Three lower bounds compared for a linear rotor in an axial field

(a) A linear rotor has H = L² + V with V = (1/4) cos θ − 2 cos²θ − (1/4) cos³θ, in units of its rotational constant. E₀ is its lowest energy with L_z = 2. Bound E₀ by a solvable potential, by a factorization and by Temple's inequality.
(b) As in (a), with V = 4 cos θ − 2 cos²θ − (1/4) cos³θ.

Bounds are rounded outwards (lower ones down, upper ones up), and energy variances are rounded up. Gaps, percentages and ratios of misses come from the rounded numbers as printed.

(a) Writing ψ = f(θ) sin²θ e^(2iϕ) turns H into −∇² + V on f, where ∇²f = f″ + 5f′ cot θ, with weight sin⁵θ, and V gains the constant 6. With c = cos θ ∈ [−1, 1] and the constant 6 included, V = −c³/4 − 2c² + c/4 + 6.

Without V, level n is n(n + 5). Since
  V − 4 = −c³/4 − 2c² + c/4 + 2 = (c + 1)(1 − c)(c/4 + 2) ≥ 0
min–max gives E₀ ≥ 4.

For real W(θ), integrating ‖f′ + Wf‖² by parts gives H = A†A + U, with A = d/dθ + W and U = V + div W − W², where div W = W′ + 5W cot θ. As A†A ≥ 0, E₀ ≥ inf U, and a number lies under U if the difference can be written with no negative term. With W = ac sin θ, U = a²c⁴ − c³/4 + (−a² + 7a − 2)c² + c/4 + 6 − a, and inf U is largest near a = 0.320. For W = (c/3) sin θ,
  div W = 7c²/3 − 1/3 and W² = c²/9 − c⁴/9
  U = c⁴/9 − c³/4 + 2c²/9 + c/4 + 17/3
  U − 455/81 = c⁴/9 − c³/4 + 2c²/9 + c/4 + 4/81 = (1/9)(c² − 9c/8 − 1/2)² + (37/192)(c + 12/37)² + 4/2997 ≥ 0
so E₀ ≥ 455/81 > 5.6172.

Let E₁ be the next level in this sector. Without V, level n is n(n + 5). Since
  V − 4 = −c³/4 − 2c² + c/4 + 2 = (c + 1)(1 − c)(c/4 + 2) ≥ 0
min–max gives E₁ ≥ 6 + 4 = 10. If E₁ ≥ ρ, then (H − E₀)(H − ρ) ≥ 0, so a state of mean energy η < ρ and variance σ² gives Temple's bounds η − σ²/(ρ − η) ≤ E₀ ≤ η.

For f = 1, (H − 6)f = −c³/4 − 2c² + c/4. Averaging over the normalized measure, ⟨cⁿ⁺²⟩/⟨cⁿ⟩ = (n + 1)/(n + 7) and odd moments vanish, so ⟨c²⟩ = 1/7, ⟨c⁴⟩ = 1/21 and ⟨c⁶⟩ = 5/231. Then
  (f, (H − 6)f) = ⟨−c³/4 − 2c² + c/4⟩ = −2/7
  ‖(H − 6)f‖² = ⟨c⁶/16 + c⁵ + 31c⁴/8 − c³ + c²/16⟩ = 5/3696 + 31/168 + 1/112 = 15/77
so η = 6 − 2/7 = 40/7 and σ² = 15/77 − (2/7)² = 61/539. Thus E₀ ≥ 40/7 − (61/539)/(10 − 40/7) = 1877/330 > 5.6878.

So 5.6878 ≤ E₀ ≤ 5.7143, a gap of 0.34% of the height above the bottom of the well (7.71). Numerically (uncertified) E₀ ≈ 5.70547. On the same scale the lower bounds 4.0000, 5.6172 and 5.6878 miss it by 22%, 1.1% and 0.23%, and the upper by 0.11%. Here Temple's inequality comes 0.08827/0.01767 ≈ 5.0 times closer than the factorization.

(b) With c = cos θ ∈ [−1, 1] and the constant 6 included, V = −c³/4 − 2c² + 4c + 6.

Without V, level n is n(n + 5). Since
  V − 1/4 = −c³/4 − 2c² + 4c + 23/4 = (c + 1)[(1 − c)(c/4 + 2) + 15/4] ≥ 0
min–max gives E₀ ≥ 1/4.

With W = (bc + a) sin θ, U = b²c⁴ + (2ab − 1/4)c³ + (a² − b² + 7b − 2)c² + (−2ab + 6a + 4)c − a² − b + 6, and inf U is largest near a = −0.672 and b = 0.252. For W = (13c/50 − 17/25) sin θ,
  div W = 91c²/50 − 102c/25 − 13/50 and W² = −169c⁴/2500 + 221c³/625 − 987c²/2500 − 221c/625 + 289/625
  U = 169c⁴/2500 − 1509c³/2500 + 537c²/2500 + 171c/625 + 6597/1250
  U − 523/100 = (1 − c)[(c + 1/3)²(6541/26250 − 169c/2500) + (1452/4375)(c + 97/396)²] ≥ 0
so E₀ ≥ 523/100 = 5.23.

Without V, level n is n(n + 5). Since
  V − 1/4 = −c³/4 − 2c² + 4c + 23/4 = (c + 1)[(1 − c)(c/4 + 2) + 15/4] ≥ 0
min–max gives E₁ ≥ 6 + 1/4 = 25/4.

For f = 1 − 2c/3 + c²/3, (H − 5)f = −c⁵/12 − c⁴/2 + 29c³/12 + c²/3 − 2c/3 + 1/3. Averaging over the normalized measure, ⟨cⁿ⁺²⟩/⟨cⁿ⟩ = (n + 1)/(n + 7) and odd moments vanish, so ⟨c²⟩ = 1/7, ⟨c⁴⟩ = 1/21, ⟨c⁶⟩ = 5/231, ⟨c⁸⟩ = 5/429 and ⟨c¹⁰⟩ = 1/143. Then
  ‖f‖² = ⟨c⁴/9 − 4c³/9 + 10c²/9 − 4c/3 + 1⟩ = 1/189 + 10/63 + 1 = 220/189
  (f, (H − 5)f) = ⟨−c⁷/36 − c⁶/9 + 19c⁵/18 − 2c⁴ + 71c³/36 + 8c²/9 − 8c/9 + 1/3⟩ = −5/2079 − 2/21 + 8/63 + 1/3 = 754/2079
  ‖(H − 5)f‖² = ⟨c¹⁰/144 + c⁹/12 − 11c⁸/72 − 89c⁷/36 + 809c⁶/144 + 20c⁵/9 − 31c⁴/9 + 7c³/6 + 2c²/3 − 4c/9 + 1/9⟩ = 1/20592 − 5/2808 + 4045/33264 − 31/189 + 2/21 + 1/9 = 835/5148
so η = 5 + (754/2079)/(220/189) = 6427/1210 and σ² = (835/5148)/(220/189) − (377/1210)² < 0.0423. Thus E₀ ≥ 6427/1210 − 0.0423/(25/4 − 6427/1210) > 5.2664.

So 5.2664 ≤ E₀ ≤ 5.3116, a gap of 0.41% of the height above the bottom of the well (11.1). Numerically (uncertified) E₀ ≈ 5.30783. On the same scale the lower bounds 0.2500, 5.2300 and 5.2664 miss it by 46%, 0.70% and 0.37%, and the upper by 0.034%. Here Temple's inequality comes 0.07783/0.04143 ≈ 1.9 times closer than the factorization.